The cost of spin 12 in In²⁵⁺

In atomic units and in the continuum, 24 electrons around a fixed charge 49 have H = Σ (pᵢ²/2 − 49/rᵢ) + Σ 1/rᵢⱼ, with 276 pairs. E is the lowest energy, and E′ the lowest with 24 spins up and 0 down (total spin 12). Bound Δ = E′ − E.

Final and intermediate bounds are rounded outwards (lower ones down, upper ones up), with their coefficients rounded in the safe direction. The percentage comes from the printed numbers.

1. Bare shells. Each spin has n² places at −2401/(2n²). Freely filled, the shells hold 2, 8, 14. At spin 12 they hold 1, 4, 9, 10 up. Without repulsion,
E ≥ −(2401/2)·(2 + 8/4 + 14/9) = −60025/9 ≥ −6670,
E′ ≥ −(2401/2)·(1 + 4/4 + 9/9 + 10/16) = −69629/16 ≥ −4352.

2. Screened shells. Let v = δ/(e^(δr) − 1). Lowering the centrifugal 1/r² to v² + δv makes −49v solvable (Eckart), with levels −(49/n − nδ/2)²/2 for all ℓ < n. Once n²δ ≥ 98 a level counts as 0, which is higher. The two fillings give at least
S = −(49 − δ/2)² − 4(49/2 − δ)² − 7(49/3 − 3δ/2)² = −60025/9 + 588δ − 20δ²;
S′ = −(1/2)(49 − δ/2)² − 2(49/2 − δ)² − (9/2)(49/3 − 3δ/2)² − 5(49/4 − 2δ)² = −69629/16 + 588δ − 129δ²/4.
A cloud with potential Q(1/r − v) turns p²/2 − 49/r into Q/49 of the screened operator plus 1 − Q/49 of the bare one, and each is filled separately.

3. Onsager's inequality. The kernel (1 − e^(−μr))/r < 1/r is positive definite, and completing its square about a potential u(r)/r with u(0) = 0 gives Σ 1/rᵢⱼ ≥ Σ u(rᵢ)/rᵢ − ½∫(u′² + u″²/μ²)dr − 12μ. For u = Q(1 − rv) the integral term is Q²(δ + δ³/(5μ²))(15 − π²)/36, and (15 − π²)/36 < 1/7. The rows show each energy's best Q from a scan of integers, and one other.
Q = 24, μ = 1.4δ: E ≥ (24/49)S − (25/49)·6670 − (576/7 + 576/(35·1.4²) + 24·1.4/2)δ ≥ −6670 + 180.5δ − 9.796δ², at least −5839 for δ = 9.2.
Q = 27, μ = 1.5δ: E ≥ (27/49)S − (22/49)·6670 − (729/7 + 729/(35·1.5²) + 24·1.5/2)δ ≥ −6670 + 192.6δ − 11.03δ², at least −5830 for δ = 8.7.
Q = 24, μ = 1.4δ: E′ ≥ (24/49)S′ − (25/49)·4352 − (576/7 + 576/(35·1.4²) + 24·1.4/2)δ ≥ −4352 + 180.5δ − 15.80δ², at least −3837 for δ = 5.7.
Q = 27, μ = 1.5δ: E′ ≥ (27/49)S′ − (22/49)·4352 − (729/7 + 729/(35·1.5²) + 24·1.5/2)δ ≥ −4352 + 192.6δ − 17.78δ², at least −3831 for δ = 5.4.

4. Trial states. For this bound, take the fillings 1s² 2p⁶ 2s² 3d¹⁰ 3s² 3p² and 1s¹ 2p³ 2s¹ 3d⁵ 3s¹ 3p³ 4f⁷ 4s¹ 4p², which needn't be the atom's own. Average over determinants and drop exchange. By Newton's theorem each pair repels by at most ⟨1/r⟩ of its later member, so each subshell sees a point charge Z* and can be hydrogenic. Within a nodeless one there is a further factor 1 − C(4n, 2n)/16ⁿ, at most 5/8 for 1s, 0.73 for 2p, 0.78 for 3d and 0.81 for 4f. Some combination of hydrogenic 2p, 3p and 4p is orthogonal to the 2p and 3p already chosen, and serves as 4p with energy at most −Z*²/32; likewise for 2s, 3s, 3p and 4s.
1s²: Z* = 49 − 5/16 = 48.6875, energy −2·48.6875²/2 ≤ −2370
2p⁶: Z* = 49 − 2 − 2.5·0.73 = 45.175, energy −6·45.175²/8 ≤ −1530
2s²: Z* = 49 − 8 − 0.5 = 40.5, energy −2·40.5²/8 ≤ −410
3d¹⁰: Z* = 49 − 10 − 4.5·0.78 = 35.49, energy −10·35.49²/18 ≤ −699
3s²: Z* = 49 − 20 − 0.5 = 28.5, energy −2·28.5²/18 ≤ −90
3p²: Z* = 49 − 22 − 0.5 = 26.5, energy −2·26.5²/18 ≤ −78
The sum gives E ≤ −5177.
1s¹ (1↑, 0↓): Z* = 49, energy −49²/2 ≤ −1200
2p³ (3↑, 0↓): Z* = 49 − 1 − 0.73 = 47.27, energy −3·47.27²/8 ≤ −837
2s¹ (1↑, 0↓): Z* = 49 − 4 = 45, energy −45²/8 ≤ −253
3d⁵ (5↑, 0↓): Z* = 49 − 5 − 2·0.78 = 42.44, energy −5·42.44²/18 ≤ −500
3s¹ (1↑, 0↓): Z* = 49 − 10 = 39, energy −39²/18 ≤ −84
3p³ (3↑, 0↓): Z* = 49 − 11 − 1 = 37, energy −3·37²/18 ≤ −228
4f⁷ (7↑, 0↓): Z* = 49 − 14 − 3·0.81 = 32.57, energy −7·32.57²/32 ≤ −232
4s¹ (1↑, 0↓): Z* = 49 − 21 = 28, energy −28²/32 ≤ −24
4p² (2↑, 0↓): Z* = 49 − 22 − 0.5 = 26.5, energy −2·26.5²/32 ≤ −43
The sum gives E′ ≤ −3401.

Result: Δ ≥ 5177 − 3831 = 1346 and Δ ≤ 5830 − 3401 = 2429. So the ground state of In²⁵⁺ has spin at most 11. The bare shells already prove this, with Δ ≥ 825. The interval from 1346 to 2429 is 46.7% as wide as the bare value of Δ, which step 1 puts at 6670 − 4352 = 2318. A numerical mean field gives −5382 and −3565, so Δ ≈ 1817 (uncertified).